Bound states of a waveguide link with two leads

· A · · B · C · ↑
D E F G H I J K L
M · · N · O · · ·
P · · · · Q → · ·

A to Q are unit squares. Each arrow continues its row or column to infinity. With hard walls, bound the eigenvalues λₙ of −∇² below the continuum.

Bounds are rounded outwards (lower ones down, upper ones up). Gaps and binding energies come from the printed numbers.

The leads are 1 wide, so the continuum's edge is π² = 9.869604. Cutting off the leads and separating these pieces, with Neumann conditions on all sides that aren't entirely wall, can only lower any level that lies below the edge:

piece | size | hard on | levels/π²
AE, BH, CJ, GN | 1×2 | bottom, top | 0 + (1/2)² = 1/4; too high: 0 + 1 = 1
D | 1×1 | left, top | (1/2)² + (1/2)² = 1/2; too high: (1/2)² + (3/2)² = 5/2
F, K | 1×1 | bottom, top | too high: 0 + 1 = 1
I | 1×1 | top | 0 + (1/2)² = 1/4; too high: 1 + (1/2)² = 5/4
L | 1×1 | right, bottom | (1/2)² + (1/2)² = 1/2; too high: (1/2)² + (3/2)² = 5/2
MP | 1×2 | left, right, bottom | too high: 1 + (1/4)² = 17/16
O | 1×1 | left, right | too high: 1 + 0 = 1
Q | 1×1 | left, bottom | (1/2)² + (1/2)² = 1/2; too high: (1/2)² + (3/2)² = 5/2

With eight values below 1, at most eight levels lie there. Hard walls around DEFGHIJKL give 82/81, too high to show binding.

Cut each lead off. A hard wall at the cut raises the levels. A Robin wall with the coefficient κ = √(t − ε), where t is that lead's threshold, can only lower any level that lies below the energy ε. With ε at the edge, finite elements (Lehmann–Goerisch from below, Ritz from above) bracket the count:

lead kept, in widths | Robin levels ≥ | hard levels ≤ | count | time
0 | 6.805, 7.556, 7.795, 8.167, 8.442, 9.217, 10.37 | 6.831, 7.590, 7.834, 9.029, 10.28 | 4 to 6 | 0.5 s
1/2 | 6.820, 7.579, 7.821, 8.706, 9.044, 9.318, 10.37 | 6.825, 7.585, 7.828, 8.945, 9.867, 10.11 | 5 to 6 | 0.5 s
3/2 | 6.822, 7.581, 7.824, 8.827, 9.264, 9.412, 10.35 | 6.823, 7.583, 7.826, 8.861, 9.435, 9.547, 10.40 | 6 | 0.5 s

Putting ε at each level gives the lower bounds below, and trial tails that decay at the rate κ give the upper ones. Binding is the edge minus the upper bound.

n | κ | lower | upper | binding/edge | gap/binding
1 | 1.745 | 6.82211 | 6.82267 | 30.9% | 0.018%
2 | 1.512 | 7.58225 | 7.58254 | 23.2% | 0.013%
3 | 1.429 | 7.82464 | 7.82504 | 20.7% | 0.020%
4 | 1.012 | 8.84422 | 8.84447 | 10.4% | 0.024%
5 | 0.7303 | 9.33567 | 9.33602 | 5.41% | 0.066%
6 | 0.6373 | 9.46271 | 9.46319 | 4.12% | 0.12%

So exactly six levels lie below the edge. The maps give the trial probabilities in percent (uncertified), with the sign of ψ, or ± where both signs matter.

n = 1, with under 1% in the leads:
 · <1  ·  ·  4  ·  2  ·  ·
<1 <1  1 13 28 30 13  1 <1
<1  ·  ·  2  ·  6  ·  ·  ·
<1  ·  ·  ·  · <1  ·  ·  ·

n = 2, with under 1% in the leads:
  ·  +5   ·   ·  +1   ·  −2   ·   ·
 +8 +25  +9 +16  +4  −7 −14  −2  <1
 +2   ·   ·  +3   ·  −2   ·   ·   ·
 <1   ·   ·   ·   ·  <1   ·   ·   ·

n = 3, with under 1% in the leads (rounding makes the sum 101%):
  ·  +6   ·   ·  −2   ·  +3   ·   ·
+13 +30  ±2 −12  −9  +3 +13  +2  <1
 +3   ·   ·  −2   ·  +1   ·   ·   ·
 <1   ·   ·   ·   ·  <1   ·   ·   ·

n = 4, with 8% in the leads:
  ·  <1   ·   ·  −1   ·  +4   ·   ·
 −1  <1  +3 +12  −4  −9 +14 +13 +11
 <1   ·   ·  +3   ·  −9   ·   ·   ·
 <1   ·   ·   ·   ·  −8   ·   ·   ·

n = 5, with 34% in the leads:
  ·  <1   ·   ·  <1   ·  <1   ·   ·
 <1  <1  +1  +2  −2  −1  −1  +3 +11
 <1   ·   ·  +1   · +10   ·   ·   ·
 <1   ·   ·   ·   · +34   ·   ·   ·

n = 6, with 25% in the leads:
  ·  <1   ·   ·  +3   ·  −2   ·   ·
 +1  <1  −4  −9  +9  ±2  −7  +5 +24
 +1   ·   ·  −3   ·  −1   ·   ·   ·
 <1   ·   ·   ·   ·  −4   ·   ·   ·